How strongly is ⁶⁴Zn⁺–⁴He bound?

Let ρ = r/(3.2 Å) > 0 be the scaled separation in ⁶⁴Zn⁺–⁴He, and u = 1/ρ. At rotational quantum number J, in cm⁻¹,

H = −B d²/dρ² + BJ(J + 1)u² + V, B = 0.437, V = −165u⁴ + 370u⁶ − 1277u⁸ + 1624u¹⁰ − 809u¹² + 145u¹⁴.

B belongs to the reduced mass 3.767 daltons. V was fitted to counterpoise-corrected CCSD(T) energies in a diffuse triple-zeta basis from 2.6 to 6.3 Å (rms error 1% of the depth), so its coefficients are not the true long-range constants. The rounded numbers define H, whose continuum starts at 0.

Bound the lowest energy E at J = 0, and find the highest J at which H has a negative eigenvalue. All claims are about this model, not about experiment.

Bounds, including the tabulated min U and any figure marked "at least" or "at most", are rounded outwards (lower ones down, upper ones up). The percentages below come from the printed numbers.

V is lowest at u = 1.0251 (r = 3.122 Å), so E ≥ −113.22. The harmonic quantum there is 63.05. For any W(u), H = B(−d/dρ + W)(d/dρ + W) + U at J = 0, with U = V − 0.437(W² + u² dW/du), so E ≥ min U. The wall 145u¹⁴ keeps U bounded below only if W has degree at most 7, with a top coefficient of at most 18.3 in size. With a constant and one power, the bounds and their slack (the distance to the best upper bound below, −84.293) are:

W | min U | slack/zero-point energy (28.9)
15 − 15u | −107 | 79%
15 − 15u² | −100 | 54%
14.5 − 15u³ | −92.8 | 29%
14.1 − 14.36u⁴ | −87.2 | 10%
9.5 − 9.6u⁵ | −91.3 | 24%
6.5 − 6.4u⁶ | −96 | 41%
4.5 − 4.3u⁷ | −99 | 51%

The best of these has U ≈ −86.880 + 11.964u⁴ + 25.101u⁵ + 370.000u⁶ − 1367.114u⁸ + 1624.000u¹⁰ − 809.000u¹² + 145.000u¹⁴, with minima −86.88 at u = 0, −87.11 at u = 0.98 and −86.41 at u = 1.36. Each row below adds the power for which the search found the highest bound (the time is for its last solution alone):

added | W | min U | slack | time
u⁷ | 14.093 − 14.99u⁴ + 0.28u⁷ | −86.9 | 9.0% | 200 ms
u | 3.4487 + 19.6702u − 27.6393u⁴ + 3.8853u⁷ | −84.345 | 0.18% | 400 ms
u⁶ | 2.0186 + 22.3584u − 31.0635u⁴ + 4.1443u⁶ + 1.9047u⁷ | −84.344 | 0.18% | 200 ms
u³ | 13.7724 − 11.1833u + 86.6594u³ − 118.9503u⁴ + 40.153u⁶ − 11.0897u⁷ | −84.336 | 0.15% | 200 ms
u² | 13.2176 + 14.1106u − 100.3297u² + 239.1765u³ − 212.1195u⁴ + 63.3777u⁶ − 18.0702u⁷ | −84.332 | 0.13% | 200 ms
u⁵ | −13.84916 + 245.7698u − 863.0203u² + 1516.8682u³ − 1382.3968u⁴ + 565.1549u⁵ − 53.8895u⁶ − 15.2767u⁷ | −84.321 | 0.097% | 300 ms

From above, ρ^65 exp(−63.7ρ) has ⟨uⁿ⟩ = 127.4ⁿ(130 − n)!/130!. Its kinetic energy is 13.746 and ⟨V⟩ = −159.446 + 368.461 − 1353.294 + 1892.261 − 1071.406 + 225.759, so E ≤ −83.92. With the same exponential, Ritz's method gives −84.281 with ρ^64 to ρ^67 and −84.293 with ρ^62 to ρ^71. The dissociation energy of ⁶⁴Zn⁺–⁴He thus lies in [84.293, 84.321] cm⁻¹, at least 74.4% of the well's depth. The harmonic level, min V plus half the quantum or −81.695, is too high by at least 2.5.

Rotation unbinds the pair once 0.437J(J + 1) + U/u² ≥ 0 everywhere. With W = 0, V/u² ≥ −114.91, which rules out J ≥ 16. With W = 12.8u − 16.19u⁴,

U/u² ≈ −77.192 − 165.000u² + 209.421u³ + 370.000u⁴ − 1391.545u⁶ + 1624.000u⁸ − 809.000u¹⁰ + 145.000u¹² ≥ −97.121,

and 0.437·15·16 = 104.88 rules out J ≥ 15. At J = 14, 60 powers of ρ give an energy of at most −1.67. So the last bound rotational level of ⁶⁴Zn⁺–⁴He has J = 14.

Gaps and ratios use the printed bounds unless stated. Intermediate decimals and uncertified values are each rounded from full precision, but the harmonic level uses the printed min V and quantum. The final lower bound is that of the W with 8 adjustable terms.